A sum of squares for a Heisenberg magnet on a graph of five sites and seven bonds

Site i has spin sᵢ and spin vector Sᵢ (ħ = 1). Enclose the lowest eigenvalue E₀ of
  (a) H = 2S₁·S₂ − S₁·S₃ + 2S₁·S₄ + 2S₂·S₅ − S₃·S₄ + 2S₃·S₅ − S₄·S₅, with all spins 1/2
  (b) H = 2S₁·S₂ + 2S₁·S₃ + S₁·S₄ + 2S₂·S₅ + 2S₃·S₄ + 2S₃·S₅ + S₄·S₅, with all spins 1/2

Bounds are rounded outwards (lower ones down, upper ones up). Percentages come from the rounded numbers as printed.

(a) The aim is to write the energy as a constant plus squares A†A, whose means cannot be negative. Write [i j] for 4Sᵢ·Sⱼ. For spins ½, [i j]² = 3 − 2[i j] and [i j][j k] + [j k][i j] = 2[i k]. H is unchanged by the site permutation (1 5)(3 4). Average the ground state over the group that this generates, and write ≃ between operators that then have equal means. Let K = 4H ≃ 4[1 2] − 2[1 3] + 4[1 4] − [3 4], and take
  A₁ = [1 2] + 2[2 4]
    A₁² = 15 − 2[1 2] + 4[1 4] − 8[2 4] ≃ 15 − 2[1 2] + 4[1 4] − 8[2 3]
  A₂ = 3 + [1 2] + [1 4] + [2 4]
    A₂² = 18 + 6[1 2] + 6[1 4] + 6[2 4] ≃ 18 + 6[1 2] + 6[1 4] + 6[2 3]
  A₃ = 9 − 7[2 4] − 3[3 4] − 5[4 5]
    A₃² = 330 − 224[2 4] − 72[3 4] − 140[4 5] + 42[2 3] + 70[2 5] + 30[3 5] ≃ 330 − 182[2 3] − 72[3 4] − 140[1 3] + 70[1 2] + 30[1 4]
Let W = 5A₁² + 38A₂² + A₃², and compare it with the energy term by term:
operator | coefficient in W | in 72K
[1 2] | 5·(−2) + 38·6 + 70 = 288 | 288
[1 3] | −140 | −144
[1 4] | 5·4 + 38·6 + 30 = 278 | 288
[3 4] | −72 | −72
[2 3] | 5·(−8) + 38·6 − 182 = 6 | 0
1 | 5·15 + 38·18 + 330 = 1089 | 0
So 72K ≃ W − 1089 − 4[1 3] + 10[1 4] − 6[2 3]. As ⟨W⟩ ≥ 0 and each bracket is −3 or 1, 4E₀ ≥ (−1089 − 4 − 30 − 6)/72 = −1129/72 ≥ −15.6806.

For an upper bound, take a + b + c, where a = (1,2)(3,5), b = (1,4)(3,5), c = (1,4)(2,5) are products of singlets (↑↓ − ↓↑)/√2, with the free spin up. Between two of them, Sᵢ·Sⱼ is −3/4 or 3/4 times the overlap if their bonds link i to j in an odd or even number of steps, and otherwise 0. So
  ⟨a|H|a⟩ = (3/4)(−2 − 2) = −3
  ⟨a|b⟩ = 1/2, ⟨a|H|b⟩ = (3/8)(−2 − 2 − 2) = −9/4
  ⟨a|c⟩ = 1/4, ⟨a|H|c⟩ = (3/16)(−2 + 1 − 2 − 2 − 1 − 2 + 1) = −21/16
  ⟨b|H|b⟩ = (3/4)(−2 − 2) = −3
  ⟨b|c⟩ = 1/2, ⟨b|H|c⟩ = (3/8)(−2 − 2 − 2) = −9/4
  ⟨c|H|c⟩ = (3/4)(−2 − 2) = −3
and ⟨H⟩ = [−3 + 2·(−9/4) + 2·(−21/16) − 3 + 2·(−9/4) − 3]/[1 + 2·(1/2) + 2·(1/4) + 1 + 2·(1/2) + 1] = −15/4 = −3.75.

Hence −3.9202 ≤ E₀ ≤ −3.75, a gap of 4.5% of the trial energy's depth below the spectrum's mean (at 0). Numerically (uncertified) E₀ ≈ −3.7500, so the lower bound has all of the slack.

(b) H is unchanged by the site permutation (1 5). Average the ground state over the group that this generates, and write ≃ between operators that then have equal means. Let K = 4H ≃ 4[1 2] + 4[1 3] + 2[1 4] + 2[3 4], and take
  A₁ = 4[1 5] − 4[2 3] − 2[2 4] + [3 4]
    A₁² = 111 − 32[1 5] − 32[1 5][2 3] − 16[1 5][2 4] + 8[1 5][3 4] − 36[2 3] + 14[3 4] − 16[2 4]
  A₂ = 6 + 3[1 2] + 4[1 5] + 4[2 3] + 2[2 4] + 3[2 5] − [3 4]
    A₂² = 201 + 42[1 2] + 34[1 5] + 12[2 3] + 8[2 4] + 42[2 5] + 2[3 4] + 24[1 3] + 12[1 4] − 6[1 2][3 4] + 32[1 5][2 3] + 16[1 5][2 4] − 8[1 5][3 4] + 24[3 5] + 12[4 5] − 6[2 5][3 4] ≃ 201 + 84[1 2] + 34[1 5] + 12[2 3] + 8[2 4] + 2[3 4] + 48[1 3] + 24[1 4] − 12[1 2][3 4] + 32[1 5][2 3] + 16[1 5][2 4] − 8[1 5][3 4]
  A₃ = 10 + 2[2 5] + [3 4] + 3[3 5] + [4 5]
    A₃² = 145 + 32[2 5] + 24[3 4] + 44[3 5] + 24[4 5] + 4[2 5][3 4] + 12[2 3] + 4[2 4] ≃ 145 + 32[1 2] + 24[3 4] + 44[1 3] + 24[1 4] + 4[1 2][3 4] + 12[2 3] + 4[2 4]
Let W = A₁² + A₂² + 3A₃²:
operator | in W | in 45K
[1 2] | 84 + 3·32 = 180 | 180
[1 3] | 48 + 3·44 = 180 | 180
[1 4] | 24 + 3·24 = 96 | 90
[3 4] | 14 + 2 + 3·24 = 88 | 90
[1 5] | −32 + 34 = 2 | 0
[1 5][2 3] | −32 + 32 = 0 | 0
[1 5][2 4] | −16 + 16 = 0 | 0
[1 5][3 4] | 8 − 8 = 0 | 0
[2 3] | −36 + 12 + 3·12 = 12 | 0
[2 4] | −16 + 8 + 3·4 = 4 | 0
[1 2][3 4] | −12 + 3·4 = 0 | 0
1 | 111 + 201 + 3·145 = 747 | 0
So 45K ≃ W − 747 − 6[1 4] + 2[3 4] − 2[1 5] − 12[2 3] − 4[2 4]. Thus 4E₀ ≥ (−747 − 6 − 6 − 2 − 12 − 4)/45 = −259/15 ≥ −17.2667.

For an upper bound, take 3a + 4b − c, where a = (1,2)(3,5), b = (1,3)(2,5), c = (1,4)(2,3). So
  ⟨a|H|a⟩ = (3/4)(−2 − 2) = −3
  ⟨a|b⟩ = 1/2, ⟨a|H|b⟩ = (3/8)(−2 − 2 − 2 − 2) = −3
  ⟨a|c⟩ = −1/4, ⟨a|H|c⟩ = (−3/16)(−2 + 2 − 1 + 2 − 2 − 2 + 1) = 3/8
  ⟨b|H|b⟩ = (3/4)(−2 − 2) = −3
  ⟨b|c⟩ = 1/4, ⟨b|H|c⟩ = (3/16)(2 − 2 − 1 − 2 + 2 + 2 + 1) = 3/8
  ⟨c|H|c⟩ = (3/4)(−1) = −3/4
and ⟨H⟩ = [9·(−3) + 24·(−3) − 6·(3/8) + 16·(−3) − 8·(3/8) − 3/4]/[9 + 24·(1/2) − 6·(−1/4) + 16 − 8·(1/4) + 1] = −4.08.

Hence −4.3167 ≤ E₀ ≤ −4.08, a gap of 5.8% of the trial energy's depth below the spectrum's mean (at 0). Numerically E₀ ≈ −4.0948, so the lower bound has 94% of the slack.